Consistent marginals for the spin-(½, 3/2) XXZ bond-alternating chain with a staggered field along z

Each cell n ∈ ℤ has spins aₙ and bₙ of lengths ½ and 3/2 (ħ = 1), and

H = Σₙ [aˣₙbˣₙ + aʸₙbʸₙ + 2 (aᶻₙbᶻₙ + bˣₙaˣₙ₊₁ + bʸₙaʸₙ₊₁) + 4 bᶻₙaᶻₙ₊₁ + 0.25 aᶻₙ − 0.25 bᶻₙ].

Bound the ground-state energy per cell, e, by requiring a cluster's density matrix to look translation invariant.

Gaps and percentages come from the printed, rounded numbers, unless stated otherwise.

On the consecutive sites b₁, a₂, b₂, sharing each term equally among its copies gives

K = aˣ₂bˣ₂ + aʸ₂bʸ₂ + 2 (aᶻ₂bᶻ₂ + bˣ₁aˣ₂ + bʸ₁aʸ₂) + 4 bᶻ₁aᶻ₂ + (1/4) aᶻ₂ − (1/8) (bᶻ₁ + bᶻ₂),

whose translates add up to H. The lowest sectors of K begin at −4.512 for total Sᶻ = −5/2 (3 states), −3.932 for −3/2 (5), −3.568 for −½ (7), −3.834 for ½ (7), −4.585 for 3/2 (5) and −5.4674 for 5/2 (3). So e ≥ −5.4674 (bounds are verified and rounded outwards). Averaged over translations, the true state has the same reduced density matrix (marginal) on b₁ and b₂, and minimizing ⟨K⟩ under that condition raises the bound to −5.4362. To see what matters, each row below requires one more operator to have the same mean on all its copies in the cluster. Each was picked for its gain and simplicity, from up to 13 tried at that step.

operator | copies' means in the previous optimal density matrix | e ≥ | part of the full gain so far
bᶻₙ | 1.454, 1.491 | −5.4380 | 94%
(bᶻₙ)³ | 3.250, 3.290 | −5.4363 | 99.7%

The multipliers of these conditions add terms that cancel between translates. Rounded, they give the certificate

K′ = aˣ₂bˣ₂ + aʸ₂bʸ₂ + 2 aᶻ₂bᶻ₂ + 2 (bˣ₁aˣ₂ + bʸ₁aʸ₂) + 4 bᶻ₁aᶻ₂ + 0.25 aᶻ₂ + 3 bᶻ₁ − 3.25 bᶻ₂ − 1.25 (bᶻ₁)³ + 1.25 (bᶻ₂)³.

On |3/2, ½, ½⟩, |3/2, −½, 3/2⟩, |½, ½, 3/2⟩ the matrix is [[2.4375, 0.5√3, 0], [0.5√3, −5, √3], [0, √3, 3.3125]]. The lowest sectors of K′ begin at −5.380 for total Sᶻ = −½, −5.032 for ½, −5.372 for 3/2 and −5.4381 for 5/2. So e ≥ −5.4381. The last row's −5.4363 uses the multipliers before rounding, and the full −5.4362 uses all the conditions, in separate certificates.

On a₁…b₂, equal shares give −5.5482, and equal marginals on a₁b₁ and a₂b₂ give −5.4200.

operator | copies' means in the previous optimal density matrix | e ≥ | part of the full gain so far | lost if only this row is dropped (from unrounded values)
bᶻₙ | 1.40, 1.50 | −5.5028 | 35% | 29%
aᶻₙbᶻₙ | −0.703, −0.629 | −5.4424 | 83% | 53%
aˣₙbˣₙ + aʸₙbʸₙ | −0.28, −0.11 | −5.4200 | 100% | 18%

Rounded, the multipliers of these conditions give

K″ = 0.25 (aˣ₁bˣ₁ + aʸ₁bʸ₁) + 0.75 (aˣ₂bˣ₂ + aʸ₂bʸ₂) + 2 aᶻ₂bᶻ₂ + 2 (bˣ₁aˣ₂ + bʸ₁aʸ₂) + 4 bᶻ₁aᶻ₂ + 0.125 aᶻ₁ + 0.125 aᶻ₂ − bᶻ₁ + 0.75 bᶻ₂.

On |½, 3/2, ½, −½⟩, |½, 3/2, −½, ½⟩, |½, ½, ½, ½⟩, |½, ½, −½, 3/2⟩, |½, −½, ½, 3/2⟩, |−½, 3/2, ½, ½⟩, |−½, 3/2, −½, 3/2⟩, |−½, ½, ½, 3/2⟩ the matrix is [[0.75, 0.75, 0, 0, 0, 0, 0, 0], [0.75, −4.625, √3, 0, 0, 0, 0, 0], [0, √3, 1.5, 0.375√3, 0, 0.125√3, 0, 0], [0, 0, 0.375√3, −1.875, 2, 0, 0.125√3, 0], [0, 0, 0, 2, 2.25, 0, 0, 0.25], [0, 0, 0.125√3, 0, 0, 2.375, 0.375√3, 0], [0, 0, 0, 0.125√3, 0, 0.375√3, −5, √3], [0, 0, 0, 0, 0.25, 0, √3, 3.125]]. The lowest sectors of K″ begin at −5.304 for total Sᶻ = −1, −5.282 for 0, −5.328 for 1 and −5.42453 for 2. So e ≥ −5.4246. The last row's −5.4200 uses the multipliers before rounding, in a separate certificate.

Matrix-product states of bond dimension χ give e ≤ −5.41261 (χ = 2), −5.413076 (χ = 4) and −5.413079 (χ = 8 to 32). The best product state found has −5.000000, so the correlation energy is about 0.413079. The table's three lower bounds impose no condition, equal means for the terms of H, and equal marginals. The gap from the third to −5.413079 is given relative to the correlation energy.

best cluster tried of each length | states | no condition | terms of H | marginals | gap | time
b₁a₂b₂ | 32 | −5.4674 | −5.4380 | −5.4362 | 5.6% | 0.05 s
a₁…b₂ | 64 | −5.5482 | −5.4200 | −5.4200 | 1.7% | 0.09 s
b₁…b₃ | 256 | −5.442 | −5.41349 | −5.41330 | 0.054% | 0.2 s
a₁…b₃ | 512 | −5.500 | −5.41346 | −5.41330 | 0.054% | 0.4 s
a₁…a₄ | 1024 | −5.512 | −5.41325 | −5.413088 | 0.0022% | 3 s

Hence −5.413088 ≤ e ≤ −5.413079. The lower bound comes from the marginals on a₁…a₄, by a separate certificate that is not printed. On a₁…a₄, operators outside H close 95% of the gap left at −5.41325.

uncertified mean | optimum on 3 spins | on 7 | trial state
aˣₙbˣₙ + aʸₙbʸₙ | −0.184 | −0.140 | −0.140
aᶻₙbᶻₙ | −0.671 | −0.669 | −0.669
bˣₙaˣₙ₊₁ + bʸₙaʸₙ₊₁ | −0.326 | −0.332 | −0.332
bᶻₙaᶻₙ₊₁ | −0.695 | −0.699 | −0.699
aᶻₙ | −0.451 | −0.455 | −0.455
bᶻₙ | 1.462 | 1.455 | 1.455
(bᶻₙ)³ | 3.252 | 3.230 | 3.230

The optimum has entropy 0.18 bits on b₁a₂b₂ but 0.23 on b₁, a drop that no translation-invariant state can have. On a₁…a₄ the drop is 0.027 bits.

With coefficient g on O = −aᶻₙ + bᶻₙ, equal marginals within a₁…b₃ and freshly optimized trial states with χ ≤ 16 give:

g | e ≥ | e ≤ | product state | gap | ⟨O⟩ at the optimum | in the trial state
−0.125 | −5.17496 | −5.17471 | −4.75000 | 0.059% | 1.904 | 1.904
−0.25 | −5.41330 | −5.413079 | −5.000000 | 0.054% | 1.909 | 1.909
−0.375 | −5.65226 | −5.65206 | −5.25000 | 0.050% | 1.914 | 1.914
−0.5 | −5.89180 | −5.89163 | −5.50000 | 0.043% | 1.919 | 1.919
−0.75 | −6.37245 | −6.37232 | −6.00000 | 0.035% | 1.926 | 1.927